The order of the levels of a one-electron model of Co

In the continuum in three dimensions, H = −½∇² + V(r) in atomic units, with V(r) = −(1 + 26/(1 + 2.8(e^(1.4r) − 1)))/r. The parameters are round model values. A level's label starts with its number of radial nodes plus ℓ + 1. In what order do the bound levels come, as 27 spin-½ particles fill them, and how short a proof does each step have?

Bounds are rounded outwards (lower ones down, upper ones up), and each staircase's heights away from the curve that it bounds, sometimes with an extra margin. Gaps between levels come from the printed numbers.

At a fixed energy ε, w = √r times the radial function obeys w″ = Qw in the variable ln r, with Q = (ℓ + ½)² + 2r²(V − ε). By Sturm's theorem its zeros count the sector's levels below ε, and raising Q can only remove zeros. So a staircase above Q can prove that one level is below ε, and a staircase below Q that the next is above. The table lists consecutive levels from a validated integration, with the running number of states. It then gives the gap to the next level, between the middles of their intervals and relative to the lower one's binding energy, a separating ε, and the fewest steps found for the two staircases, with at most 60 each and round radii.

level | E between | states | gap | ε | steps
1s | −277.7 and −277.6 | 2 | 89% | −106 | 5 + 4
2s | −31.81 and −31.80 | 4 | 13% | – | none found
2p | −27.71 and −27.70 | 10 | 87% | −16 | 7 + 6
3s | −3.613 and −3.612 | 12 | 34% | −2.7 | 41 + 58
3p | −2.367 and −2.366 | 18 | 88% | −0.9 | 11 + 5
3d | −0.28976 and −0.28975 | 28 | 1.3% | – | none found
4s | −0.28591 and −0.28590 | 30 | 51% | −0.18 | 23 + 28
4p | −0.1411 and −0.1410 | 36 | 39% | −0.11 | 18 + 23
5s | −0.08640 and −0.08639 | 38 | – | – | –
In this model the 27 particles leave one place free in 3d.

Three of these pairs of staircases are written out below. On a step of height ±k², let a be k times its length in ln r. Then y = w′/w becomes k(y + k tanh a)/(k + y tanh a) for +k², and k(y − k tan a)/(k + y tan a) for −k². A finite first step starts w at y = k, and the last step adds a zero if it's entered with y < −k. A wall is an infinitely high step, which starts w at zero or ends the count. Each row gives the radius where a step ends, its height (proved in interval arithmetic), a, the new y and the zeros so far. The proof itself uses unrounded a and y.

For 2p < −16, Q = 2.25 − 2r + 32r² − 260r/(14e^(1.4r) − 9), and a staircase above Q must give at least one zero:
r | height | a | y | zeros
0.048 | 2.26 | – | 1.503 | 0
0.087 | 0.14 | 0.2225 | 0.8434 | 0
0.13 | −1 | 0.4016 | 0.3083 | 0
0.3 | −1.8 | 1.122 | −1.677 | 0
0.42 | 0.32 | 0.1903 | −3.551 | 0
0.68 | 9.21 | 1.462 | 16.26 | 1
∞ | wall | – | – | 1

For 3s > −16, Q = 0.25 − 2r + 32r² − 260r/(14e^(1.4r) − 9), and a staircase below Q must give at most two zeros:
r | height | a | y | zeros
0.0028 | 0.1 | – | 0.3162 | 0
0.0086 | −0.2 | 0.5018 | 0.05104 | 0
0.0175 | −0.63 | 0.5639 | −0.4333 | 0
0.035 | −1.38 | 0.8143 | −2.754 | 0
0.53 | −4.34 | 5.661 | −0.6475 | 2
∞ | 1.42 | – | k ≈ 1.192 | 2

For 3p < −0.9, Q = 2.25 − 2r + 1.8r² − 260r/(14e^(1.4r) − 9), and a staircase above Q must give at least two zeros:
r | height | a | y | zeros
0.046 | 2.26 | – | 1.503 | 0
0.08 | 0.15 | 0.2143 | 0.8712 | 0
0.115 | −1.02 | 0.3665 | 0.3632 | 0
0.16 | −1.97 | 0.4635 | −0.2996 | 0
0.255 | −2.9 | 0.7937 | −2.473 | 0
0.84 | −4.16 | 2.431 | −0.3525 | 1
1.05 | −3.12 | 0.3942 | −1.186 | 1
1.35 | −1.36 | 0.2931 | −2.218 | 1
1.85 | 2.01 | 0.4467 | −4.717 | 1
3.4 | 15.72 | 2.413 | 4.774 | 2
∞ | wall | – | – | 2

For 3d > −0.9, Q = 6.25 − 2r + 1.8r² − 260r/(14e^(1.4r) − 9), and a staircase below Q must give no zeros:
r | height | a | y | zeros
0.16 | 1.09 | – | 1.044 | 0
0.265 | −0.26 | 0.2573 | 0.5913 | 0
0.89 | −1.08 | 1.259 | −0.9522 | 0
1.4 | 0.06 | 0.1110 | −1.622 | 0
∞ | 2.95 | – | k ≈ 1.718 | 0

For 4p < −0.11, Q = 2.25 − 2r + 0.22r² − 260r/(14e^(1.4r) − 9), and a staircase above Q must give at least three zeros:
r | height | a | y | zeros
0.04 | 2.26 | – | 1.503 | 0
0.06 | 0.38 | 0.2499 | 1.036 | 0
0.078 | −0.37 | 0.1596 | 0.7361 | 0
0.097 | −0.97 | 0.2147 | 0.4483 | 0
0.12 | −1.52 | 0.2623 | 0.1068 | 0
0.145 | −2.11 | 0.2749 | −0.2967 | 0
0.185 | −2.66 | 0.3973 | −1.062 | 0
0.41 | −3.37 | 1.461 | 4.170 | 1
0.85 | −5.25 | 1.671 | −1.575 | 1
1.1 | −4.76 | 0.5625 | −5.414 | 1
2.45 | −2.83 | 1.347 | 0.9743 | 2
4.4 | −2.46 | 0.9183 | −0.5949 | 2
5.6 | −2.09 | 0.3486 | −1.317 | 2
6.8 | −1.18 | 0.2109 | −2.094 | 2
8.2 | 0.65 | 0.1509 | −3.229 | 2
10.5 | 5.51 | 0.5804 | −7.128 | 2
16.5 | 29.15 | 2.440 | 6.028 | 3
∞ | wall | – | – | 3

For 5s > −0.11, Q = 0.25 − 2r + 0.22r² − 260r/(14e^(1.4r) − 9), and a staircase below Q must give at most four zeros:
r | height | a | y | zeros
0.00185 | 0.15 | – | 0.3873 | 0
0.0045 | 0.01 | 0.08889 | 0.2949 | 0
0.007 | −0.12 | 0.1531 | 0.2134 | 0
0.0099 | −0.27 | 0.1801 | 0.1106 | 0
0.013 | −0.42 | 0.1765 | −0.004914 | 0
0.0175 | −0.64 | 0.2378 | −0.1991 | 0
0.0225 | −0.87 | 0.2344 | −0.4445 | 0
0.029 | −1.16 | 0.2733 | −0.8441 | 0
0.037 | −1.5 | 0.2984 | −1.549 | 0
0.052 | −2.09 | 0.4920 | −5.460 | 0
0.11 | −3.87 | 1.474 | 0.9326 | 1
0.14 | −4.56 | 0.5150 | −0.2212 | 1
0.17 | −5.13 | 0.4398 | −1.349 | 1
0.215 | −5.81 | 0.5661 | −4.470 | 1
1.15 | −7.53 | 4.601 | 2.136 | 3
1.55 | −6.66 | 0.7703 | −0.2039 | 3
3.3 | −5.87 | 1.831 | 6.763 | 4
6.2 | −4.57 | 1.348 | −0.1789 | 4
7.5 | −3.72 | 0.3671 | −0.9547 | 4
8.9 | −2.38 | 0.2640 | −1.647 | 4
10.5 | −0.13 | 0.05961 | −2.295 | 4
13 | 3.5 | 0.3996 | −2.965 | 4
∞ | 11.42 | – | k ≈ 3.379 | 4